Two-sided bounds on the ionization energies of formaldehyde oxide

Formaldehyde oxide, H₂COO, has a symmetric H₂C–O unit in the yz plane, with z pointing from C to O, and O′ turned about z by τ from the +y side. It has C–H = 1.09 Å, C–O = 1.26 Å, O–O′ = 1.32 Å, ∠HCO = 117°, ∠COO′ = 120° and τ = 0°. Ĥ is the Coulomb Hamiltonian of 18 electrons (6 more are frozen) in 11 orbitals: 4a′² 5a′² 6a′² 7a′² 8a′² 1a″² 9a′² 10a′² 2a″² of Hartree–Fock (RHF) in cc-pVDZ, and the lowest 2 of the 5 virtual combinations closest to the STO-3G space. Its rounded integrals define a finite-basis problem, not the continuum one. Energies are in eV, with totals counted from E(RHF) = −188.565 Eh. The Fock levels are 4a′ −42.81 (62% on O), 5a′ −32.67 (52% on O′), 6a′ −24.81 (38% on C), 7a′ −20.88 (38% on O), 8a′ −19.36 (30% on O′), 1a″ −18.23 (65% on O), 9a′ −15.69 (37% on O), 10a′ −11.12 (89% on O′), 2a″ −10.21 (76% on O′), 3a″ 3.78 (62% on C) and 11a′ 12.71 (50% on O′). Percentages are uncertified weights of orbitals on sets of like atoms and, below, of vectors in excitations i → a of the RHF determinant (only the largest are listed).

ψ is the lowest of 642 ¹A′ states (in Cs). Bound the vertical ionization energies I₁ ≤ I₂ ≤ …, counted within each symmetry, to ²A″ and ²A′ states of H₂COO⁺ in the same orbitals, with trial spaces of up to n + 1 holes and n particles (1h, 2h1p, …) and sharp floors under higher levels. Bounds are rounded outwards. Widths are taken from the printed bounds; other table entries, intermediate steps and diagnostics use unrounded values.

As exceptions, the intervals for I + ε and comparisons between bounds come from the printed numbers. In the tables, the Ritz value θ₁ is an upper bound, and so is rounded up.

A converged Temple bound fixes ψ's energy at −2.0211. Counted from there, Ritz values θ_j are upper bounds on I_j. Let W be the Gram matrix of their residuals, with W₁₁ = σ₁². Let β_m be level m + 1, rounded down after an untimed diagonalization and proved by a Cholesky factorization, so that I_(m+1) ≥ β_m. If θ_m < β_m, the eigenvalues of the m×m matrix θ_j δ_jk − W_jk/√((β_m − θ_j)(β_m − θ_k)) are lower bounds on I₁ to I_m (Lehmann; Temple for m = 1).

²A″ has 2685 states, beginning with 91% 2a″ hole, 46% 2a″² → 3a″, 34% 10a′² → 3a″ and 70% 9a′ 10a′ → 3a″, and β₁ = 15.74, β₂ = 16.64 and β₃ = 17.75. The bare 2a″ hole has θ = 10.210 + 2.021, and 42% of its variance is from 2h1p terms; its largest part is 11% 1a″² 2a″ → 3a″². At 4h3p, θ₁ = 9.545, θ₂ = 15.775, W₁₁ = 0.8811, W₂₂ = 2.021 and |W₁₂| = 0.4372. Temple gives I₁ ≥ 9.545 − 0.8811/(15.74 − 9.545) ≈ 9.40. For m = 2 the diagonal is 9.545 − 0.8811/7.095 = 9.42 and 15.775 − 2.021/0.865 = 13.44, and the coupling 0.4372/√(7.095×0.865) = 0.176, so I₁ ≥ 9.41 and I₂ ≥ 13.44.
space | size | ms | θ₁ | σ₁ | I₁ ≥ (m = 1) | I₁ ≥ (m = 2) | I₁ ≥ (m = 3) | I₂ without β₁
1h | 2 | 16 | 12.24 | 9.91 | −15.76 | – | – | ≤ 20.25
2h1p | 83 | 24 | 10.63 | 7.19 | 0.53 | – | – | ≤ 17.83
3h2p | 605 | 52 | 9.61 | 2.13 | 8.85 | −12.24 | −41.95 | [8.96, 16.05]
4h3p | 1775 | 1000 | 9.55 | 0.939 | 9.40 | 9.41 | 9.43 | [13.44, 15.78]
At 3h2p, m = 3 is 68 times looser than Temple.

²A′ has 2760 states, beginning with 88% 10a′ hole, 80% 9a′ hole, 60% 10a′ 2a″ → 3a″ and 28% 8a′ hole, and β₁ = 14.37, β₂ = 15.70 and β₃ = 16.94. The bare 10a′ hole has θ = 11.116 + 2.021, and 46% of its variance is from 2h1p terms; its largest part is 16% 10a′ 2a″ → 3a″. At 3h2p, Temple gives I₁ ≥ 9.742 − 2.676²/(14.37 − 9.742) ≈ 8.19.
space | size | ms | θ₁ | σ₁ | I₁ ≥ (m = 1) | I₁ ≥ (m = 2) | I₁ ≥ (m = 3) | I₂ without β₁
1h | 7 | 29 | 13.14 | 11.2 | −88.84 | – | – | ≤ 17.72
2h1p | 88 | 30 | 10.78 | 7.14 | −3.40 | – | – | ≤ 15.87
3h2p | 610 | 55 | 9.75 | 2.68 | 8.19 | 7.02 | −21.30 | [8.74, 14.53]
4h3p | 1780 | 1400 | 9.64 | 1.09 | 9.38 | 9.44 | 9.47 | [13.70, 14.40]
At 4h3p, m = 3 is 1.5 times as tight as Temple. At 3h2p, m = 3 is 20 times looser than Temple.

The best bounds, including those from β, compare with Koopmans' theorem (ε is the Fock level, as rounded) as follows, for the distinct tabulated levels enclosed to within 2 eV:
state | largest part | I | width/I | Koopmans' −ε | I + ε
1 ²A″ | 91% 2a″ hole | [9.43, 9.55] | 1.3% | 10.21 | [−0.78, −0.66]
1 ²A′ | 88% 10a′ hole | [9.47, 9.64] | 1.8% | 11.12 | [−1.65, −1.48]
2 ²A′ | 80% 9a′ hole | [14.37, 14.40] | 0.21% | 15.69 | [−1.32, −1.29]
2 ²A″ | 46% 2a″² → 3a″ | [15.74, 15.78] | 0.25% | – | –

The order of 1 ²A″ and 1 ²A′ is not decided.